Grand potential of free fermions on a three-dimensional net with coordination 5 and 6 at T = 1

The infinite net has sites A, B, C and D in each cell (r₁,r₂,r₃). The bonds are A–B, A–C, A–C(0,1,0), A–C(0,0,−1), A–C(0,1,−1), A–D(1,0,−1), B–C(−1,1,0), B–D, B–D(0,1,0), B–D(0,0,−1), C–D and their translates, where a bare letter means cell 0. Spinless fermions hop with the one-particle matrix h, whose elements are −1 on every bond, at zero chemical potential. With Boltzmann's constant 1, bound W = −T ln 2 − Ω, where Ω is the grand potential per site.

Bounds are rounded outwards (lower ones down, upper ones up), and the gaps between them come from the printed numbers.

Over h's eigenvalues ε, Ω = ⟨ε⟩/2 − T⟨ln 2cosh(ε/2T)⟩. So W is the mean of g(x) = ln cosh((1/2)√x) over the spectrum of x = h². As a sum of T ln(1 + x/ν²) over Matsubara frequencies ν, g has derivatives of alternating sign. The largest absolute row sum of h is 6, so x ≤ 36.

Summing the squares in a row of hᵏ gives the diagonal of h²ᵏ.
At A and C, h²: 6×1² = 6; h⁴: 6² + 10×2² + 8×1² = 84; h⁶: 2×15² + 2×14² + 2×13² + 4×5² + 4×4² + 18×3² + 4×2² + 8×1² = 1530; h⁸: 84² + 4×44² + 4×39² + 2×38² + 4×28² + 2×25² + 2×24² + 12×10² + 8×8² + 8×6² + 4×5² + 20×4² + 4×3² + 2×2² + 8×1² = 31782.
At B and D, h²: 5×1² = 5; h⁴: 5² + 6×2² + 10×1² = 59; h⁶: 2×13² + 3×11² + 4×5² + 5×4² + 8×3² + 8×2² + 10×1² = 995; h⁸: 59² + 4×39² + 2×38² + 2×28² + 4×24² + 2×22² + 2×20² + 8×10² + 8×8² + 10×6² + 4×5² + 10×4² + 4×3² + 6×2² + 12×1² = 20097.

For k = 0, 1, …, the moments mₖ = ⟨xᵏ⟩ begin 1, 11/2, 143/2, 2525/2, 51879/2, 1163151/2, 27594149/2, 681129943/2. The means of (36 − x)xᵏ begin 61/2, 253/2, 2623/2, 39021/2, 704493/2, 14279287/2.

A Gauss, Radau or Lobatto rule replaces the spectrum by a few weighted nodes with the same moments up to order K, fixing none, one or both ends of x's range as nodes. The others are the roots of a polynomial that is orthogonal under the weight which vanishes at those ends. The rule integrates a Hermite interpolant of g, whose remainder has one sign, so rules with a node at 0 give lower bounds and the others upper bounds.
K = 1: Lobatto gives (61/72) g(0) + (11/72) g(36), so W ≥ 0.352.
   Gauss gives g(11/2), so W ≤ 0.571.
K = 2: Radau gives (15/26) g(0) + (11/26) g(13), so W ≥ 0.480.
   Radau gives 0.9575 g(253/61) + (165/3886) g(36) ≈ 0.429 + 0.098, so W ≤ 0.527.
K = 3: Lobatto gives 0.5083 g(0) + 0.4760 g(2623/253) + 0.01569 g(36) ≈ 0 + 0.455 + 0.036, so W ≥ 0.491.
   Gauss, from the roots of 55x² − 1159x + 2442, gives 0.80853 g(2.3746) + 0.1915 g(18.70) ≈ 0.2194 + 0.2838, so W ≤ 0.504.
K = 4: Radau, from the roots of 3663x² − 104797x + 521536, gives 0.397014 g(0) + 0.499573 g(6.4151) + 0.103413 g(22.195) ≈ 0 + 0.3246 + 0.1728, so W ≥ 0.4974.
   Radau, from the roots of 47997x² − 858331x + 1496092, gives 0.75545 g(1.9572) + 0.2382 g(15.93) + 0.006313 g(36) ≈ 0.1715 + 0.3146 + 0.0146, so W ≤ 0.5007.
K = 5: Lobatto, from the roots of x² − 25.36096x + 108.6988, gives 0.3625 g(0) + 0.50066 g(5.4627) + 0.134152 g(19.8982) + 0.002657 g(36) ≈ 0 + 0.284216 + 0.207763 + 0.006136, so W ≥ 0.49811.
   Gauss, from the roots of 414114x³ − 15017391x² + 125756633x − 140736950, gives 0.641993 g(1.31946) + 0.294987 g(10.5650) + 0.0630195 g(24.3795) ≈ 0.10053 + 0.28616 + 0.11235, so W ≤ 0.49904.

Gaps are relative to the last row's midpoint, W ≈ 0.499, and some odd K are skipped.
K | W ≥ | W ≤ | gap/W
6 | 0.49855 | 0.49883 | 0.056%
7 | 0.498608 | 0.498691 | 0.017%
8 | 0.498647 | 0.498673 | 0.0052%
10 | 0.4986573 | 0.4986598 | 0.00050%
12 | 0.49865825 | 0.49865849 | 4.8×10⁻⁵%
These rules and 14 exact moments took 0.5 s. The high-temperature series begins 11/16 − 143/384 + 505/1152 − 293981/430080 ≈ 0.06992, with growing terms from the second on. Over a range of T, K = 8 gives:
T | W ≥ | W ≤
4 | 0.166446 | 0.166447
2 | 0.307189 | 0.307190
1 | 0.498647 | 0.498673
1/2 | 0.6808 | 0.6827
1/4 | 0.802 | 0.818

The derivatives of ½√x tanh(√x/2T) and of √x alternate too. At K = 12, the first gives the energy −0.7857169 ≤ ⟨H − μN⟩ ≤ −0.7857137 per site, hence for the entropy s = (⟨H − μN⟩ − Ω)/T, 0.4060885 ≤ s ≤ 0.4060920. The second gives −0.978 ≤ Ω ≤ −0.950 at T = 0.